Temple and Schur bounds for Ni₃Cu₂ as a 5-site fragment of the triangular lattice

Sites 1, 3, 4 are Ni²⁺ (s = 1); sites 2, 5 are Cu²⁺ (s = 1/2). H = Σ J Sᵢ·Sⱼ over 5 bonds (model values, cm⁻¹):
J = 25 on 2–3, 4–5
J = 4 on 1–3, 1–4, 3–4
Bound E(S), the lowest energy of total spin S, and find the ground state's spin.

Bounds are rounded outwards (lower ones down, upper ones up), and the squared elements w and the terms of Schur's sum are rounded up. Errors and differences come from the printed numbers.

With S(…) summing spins, H is H₀ = 25 S₂·S₃ + 25 S₄·S₅ + 4 S₁·S(2,3,4,5) plus V = −4 S₁·S₂ − 4 S₁·S₅ + 4 S₃·S₄. If S(2,3), S(4,5) and S(2,3,4,5) have spins a, b and c, H₀ has Kambe's levels ε = 12.5 a(a+1) + 12.5 b(b+1) − 2 c(c+1) + 2 S(S+1) − 72.75. Piece by piece,
  −4 S₁·S₂ ≥ −4×1×(1/2) = −2
  −4 S₁·S₅ ≥ −4×1×(1/2) = −2
  4 S₃·S₄ ≥ −4×1×(1 + 1) = −8
So V ≥ −2 − 2 − 8 = −12.

By Weyl, a sector's nth level is at least its nth ε − 12; ρ is this bound for n = 2. Its first Kambe state has ⟨H⟩ = η ≥ E, where each bond of V adds J × projection factors × the dot product of the groups it joins. V's squared elements w to other states follow from 6j symbols, and only nonzero ones are listed. Temple gives E ≥ η − Σw/(ρ − η) if η < ρ. The Schur complement gives E ≥ L if L < ρ and Σ w/(ε − 12 − L) ≤ η − L.

S = 0, 4 multiplets: (a, b, c) = (1/2, 1/2, 1) at ε = −58, (1/2, 3/2, 1) at −20.5, (3/2, 1/2, 1) at −20.5, (3/2, 3/2, 1) at 17.
  η = −58 − 4×(−1/6)×(−2) − 4×(−1/6)×(−2) + 4×(4/3)×(4/3)×(1/4) = −530/9, between −58.88889 and −58.88888, and ρ = −32.5.
  To (1/2, 3/2, 1) at −20.5: w = (−3×4 + 4×4)²×2/81 < 0.3951
  To (3/2, 1/2, 1) at −20.5: w = (−3×4 + 4×4)²×2/81 < 0.3951
  To (3/2, 3/2, 1) at 17: w = 4²×10/81 < 1.976
  Temple: E ≥ −58.88889 − 2.7662/26.38888 ≥ −58.9938.
  Schur: L = −58.9497 works, as 0.3951/26.4497 + 0.3951/26.4497 + 1.976/63.9497 ≤ 0.01494 + 0.01494 + 0.0309 = 0.06078 ≤ 0.06081.

S = 1, 9 multiplets: (a, b, c) = (1/2, 1/2, 1) at ε = −54, (1/2, 1/2, 0) at −50, (1/2, 3/2, 2) at −24.5, (3/2, 1/2, 2) at −24.5, …
  η = −54 − 4×(−1/6)×(−1) − 4×(−1/6)×(−1) + 4×(4/3)×(4/3)×(1/4) = −482/9, between −53.55556 and −53.55555, and ρ = −62.
  To (1/2, 3/2, 2) at −24.5: w = 4²×5/18 < 4.445
  To (3/2, 1/2, 2) at −24.5: w = 4²×5/18 < 4.445
  To (1/2, 3/2, 1) at −16.5: w = (−3×4 + 8×4)²×1/162 < 2.47
  To (3/2, 1/2, 1) at −16.5: w = (−3×4 + 8×4)²×1/162 < 2.47
  To (3/2, 3/2, 1) at 21: w = 4²×10/81 < 1.976
  Temple fails, as η ≥ ρ.
  Schur: L = −62.0001 works, as 4.445/25.5001 + 4.445/25.5001 + 2.47/33.5001 + 2.47/33.5001 + 1.976/71.0001 ≤ 0.17432 + 0.17432 + 0.07374 + 0.07374 + 0.02784 = 0.52396 ≤ 8.44454. Only L < ρ stops L from rising, although V doesn't couple the first state to the second.

S = 2, 8 multiplets: (a, b, c) = (1/2, 1/2, 1) at ε = −46, (1/2, 3/2, 2) at −16.5, (3/2, 1/2, 2) at −16.5, (1/2, 3/2, 1) at −8.5, …
  η = −46 − 4×(−1/6) − 4×(−1/6) + 4×(4/3)×(4/3)×(1/4) = −386/9, between −42.888889 and −42.888888, and ρ = −28.5.
  To (1/2, 3/2, 2) at −16.5: w = 4²×1/2 = 8
  To (3/2, 1/2, 2) at −16.5: w = 4²×1/2 = 8
  To (1/2, 3/2, 1) at −8.5: w = (−3×4 − 8×4)²×1/162 < 11.951
  To (3/2, 1/2, 1) at −8.5: w = (−3×4 − 8×4)²×1/162 < 11.951
  To (3/2, 3/2, 1) at 29: w = 4²×10/81 < 1.9754
  Temple: E ≥ −42.888889 − 41.8774/14.388888 ≥ −45.7993.
  Schur: L = −44.8782 works, as 8/16.3782 + 8/16.3782 + 11.951/24.3782 + 11.951/24.3782 + 1.9754/61.8782 ≤ 0.488455 + 0.488455 + 0.490234 + 0.490234 + 0.031925 = 1.989303 ≤ 1.989311.

Diagonalization certifies −58.93804 ≤ E(0) ≤ −58.93803. Errors from that upper end, relative to η − E ≈ −58.88888 + 58.93803 = 0.04915, with Schur and Ritz keeping the lowest Kambe states exactly:
  Weyl: ≥ −70 (22507%)
  Temple: ≥ −58.9938 (113%)
  1 state: ≥ −58.9497 (24%), ≤ −58.88888 (100%)
  3 states: ≥ −58.9424 (8.9%), ≤ −58.9099 (57%)
With the true second level, about −21.42, in place of ρ, Temple's formula would give −58.88888 − 2.7662/37.46888 ≈ −58.9627, an error of 50%.

For other spins Weyl gives E(3) ≥ −16.5 from (1/2, 3/2, 2), E(4) ≥ 25 from (3/2, 3/2, 3). That leaves S = 0 and 1 open. With every sector diagonalized, E(0) ≤ −58.93803 and any other spin has E ≥ −55.75174, so 0 is lowest, by at least 3.18629 cm⁻¹.